Power iteration with two-sided bounds for hard-core bosons on a square with a triangular roof

The bonds ⟨ij⟩ are 1–2, 1–4, 1–5, 2–3, 2–5, 3–4. N bosons, at most one to a site, have H = Σ [V nᵢnⱼ − t(bᵢ†bⱼ + bⱼ†bᵢ)]. Enclose the lowest eigenvalue E₀ for
  (a) N = 2; t = 1; V = 3 on 1–2, 1–4, 2–3 and 6 elsewhere
  (b) N = 2; t = 1; V = 3
  (c) N = 2; t = 1; V = −2 on 1–2, 3–4 and 1 elsewhere
  (d) N = 2; t = 2; V = 1

Bounds are rounded outwards (lower ones down, upper ones up). Percentages come from the rounded numbers as printed.

(a) No off-diagonal element is positive, so by Perron–Frobenius some ground state is nonnegative and has every symmetry. Up to the site permutation (1 2)(3 4), the amplitudes (with their weights) are ψ₁ on 11000 (1), ψ₂ on 10100 (2), ψ₃ on 10010 (2), ψ₄ on 10001 (2), ψ₅ on 00110 (1), ψ₆ on 00101 (2). The weight w counts the configurations that share an amplitude. H is symmetric for the squared norm Σ wψ², and ⟨H⟩ = Σ wψ(Hψ)/Σ wψ². On the amplitudes, H acts as
  (Hψ)₁ = 3ψ₁ − 2ψ₂ − 2ψ₄
  (Hψ)₂ = −ψ₁ − 2ψ₃ − ψ₅ − ψ₆
  (Hψ)₃ = −2ψ₂ + 3ψ₃ − ψ₆
  (Hψ)₄ = −ψ₁ + 5ψ₄ − ψ₆
  (Hψ)₅ = −2ψ₂ + 6ψ₅
  (Hψ)₆ = −ψ₂ − ψ₃ − ψ₄ − ψ₆

For any positive ψ, E₀ lies between the least and the greatest ratio Hψ/ψ (Collatz–Wielandt), taken entry by entry. A well-chosen constant minus H amplifies the ground state. Apply 5 − H repeatedly, removing common factors. Each row gives valid bounds, rounded outwards, with the first entry that sets each, and the best are kept:
ψ | Hψ | least ratio | greatest ratio
(1, 1, 1, 1, 1, 1) | (−1, −5, 0, 3, 4, −4) | −5.0000 (ψ₂) | 4.0000 (ψ₅)
(6, 10, 5, 2, 1, 9) | (−6, −26, −14, −5, −14, −26) | −14.0000 (ψ₅) | −1.0000 (ψ₁)
(36, 76, 39, 15, 19, 71) | (−74, −204, −106, −32, −38, −201) | −2.8310 (ψ₆) | −2.0000 (ψ₅)
(254, 584, 301, 107, 133, 556) | (−620, −1545, −821, −275, −370, −1548) | −2.7842 (ψ₆) | −2.4409 (ψ₁)
The last ψ has ⟨H⟩ = −4285718/1586689 ≤ −2.7010.

Hence −2.7842 ≤ E₀ ≤ −2.7010, a gap of 3.1% of the trial energy's depth below the best unsymmetrized configuration (at 0). Numerically (uncertified) E₀ ≈ −2.7033, so the lower bound has 97% of the slack.

(b) Now
  (Hψ)₁ = 3ψ₁ − 2ψ₂ − 2ψ₄
  (Hψ)₂ = −ψ₁ − 2ψ₃ − ψ₅ − ψ₆
  (Hψ)₃ = −2ψ₂ + 3ψ₃ − ψ₆
  (Hψ)₄ = −ψ₁ + 2ψ₄ − ψ₆
  (Hψ)₅ = −2ψ₂ + 3ψ₅
  (Hψ)₆ = −ψ₂ − ψ₃ − ψ₄ − ψ₆

Apply 4 − H repeatedly:
ψ | Hψ | least ratio | greatest ratio
(1, 1, 1, 1, 1, 1) | (−1, −5, 0, 0, 1, −4) | −5.0000 (ψ₂) | 1.0000 (ψ₅)
(5, 9, 4, 4, 3, 8) | (−11, −24, −14, −5, −9, −25) | −3.5000 (ψ₃) | −1.2500 (ψ₄)
(31, 60, 30, 21, 21, 57) | (−69, −169, −87, −46, −57, −168) | −2.9474 (ψ₆) | −2.1904 (ψ₄)
(193, 409, 207, 130, 141, 396) | (−499, −1144, −593, −329, −395, −1142) | −2.8839 (ψ₆) | −2.5307 (ψ₄)
The last ψ has ⟨H⟩ = −2323300/824822 ≤ −2.8167.

Hence −2.8839 ≤ E₀ ≤ −2.8167, a gap of 2.4% of the trial energy's depth below the best unsymmetrized configuration (at 0). Numerically E₀ ≈ −2.8188, so the lower bound has 97% of the slack.

(c) Now
  (Hψ)₁ = −2ψ₁ − 2ψ₂ − 2ψ₄
  (Hψ)₂ = −ψ₁ − 2ψ₃ − ψ₅ − ψ₆
  (Hψ)₃ = −2ψ₂ + ψ₃ − ψ₆
  (Hψ)₄ = −ψ₁ − ψ₆
  (Hψ)₅ = −2ψ₂ − 2ψ₅
  (Hψ)₆ = −ψ₂ − ψ₃ − ψ₄ − ψ₆

Apply 1 − H repeatedly:
ψ | Hψ | least ratio | greatest ratio
(1, 1, 1, 1, 1, 1) | (−6, −5, −2, −2, −4, −4) | −6.0000 (ψ₁) | −2.0000 (ψ₃)
(7, 6, 3, 3, 5, 5) | (−32, −23, −14, −12, −22, −17) | −4.6667 (ψ₃) | −3.4000 (ψ₆)
(39, 29, 17, 15, 27, 22) | (−166, −122, −63, −61, −112, −83) | −4.2565 (ψ₁) | −3.7058 (ψ₃)
(205, 151, 80, 76, 139, 105) | (−864, −609, −327, −310, −580, −412) | −4.2147 (ψ₁) | −3.9238 (ψ₆)
The last ψ has ⟨H⟩ = −627618/153350 ≤ −4.0927.

Hence −4.2147 ≤ E₀ ≤ −4.0927, a gap of 5.8% of the trial energy's depth below the best unsymmetrized configuration (at −2). Numerically E₀ ≈ −4.0965, so the lower bound has 97% of the slack.

(d) Now
  (Hψ)₁ = ψ₁ − 4ψ₂ − 4ψ₄
  (Hψ)₂ = −2ψ₁ − 4ψ₃ − 2ψ₅ − 2ψ₆
  (Hψ)₃ = −4ψ₂ + ψ₃ − 2ψ₆
  (Hψ)₄ = −2ψ₁ − ψ₄ − 2ψ₆
  (Hψ)₅ = −4ψ₂ + ψ₅
  (Hψ)₆ = −2ψ₂ − 2ψ₃ − 2ψ₄ − 2ψ₆

Apply 4 − H repeatedly:
ψ | Hψ | least ratio | greatest ratio
(1, 1, 1, 1, 1, 1) | (−7, −10, −5, −5, −3, −8) | −10.0000 (ψ₂) | −3.0000 (ψ₅)
(11, 14, 9, 9, 7, 12) | (−81, −96, −71, −55, −49, −88) | −7.8889 (ψ₃) | −6.1111 (ψ₄)
(125, 152, 107, 91, 77, 136) | (−847, −1104, −773, −613, −531, −972) | −7.2632 (ψ₂) | −6.7362 (ψ₄)
The last ψ has ⟨H⟩ = (−105875 − 335616 − 165422 − 111566 − 40887 − 264384)/(15625 + 46208 + 22898 + 16562 + 5929 + 36992) ≤ −7.0988.

Hence −7.2632 ≤ E₀ ≤ −7.0988, a gap of 2.3% of the trial energy's depth below the best unsymmetrized configuration (at 0). Numerically E₀ ≈ −7.1062, so the lower bound has 95% of the slack.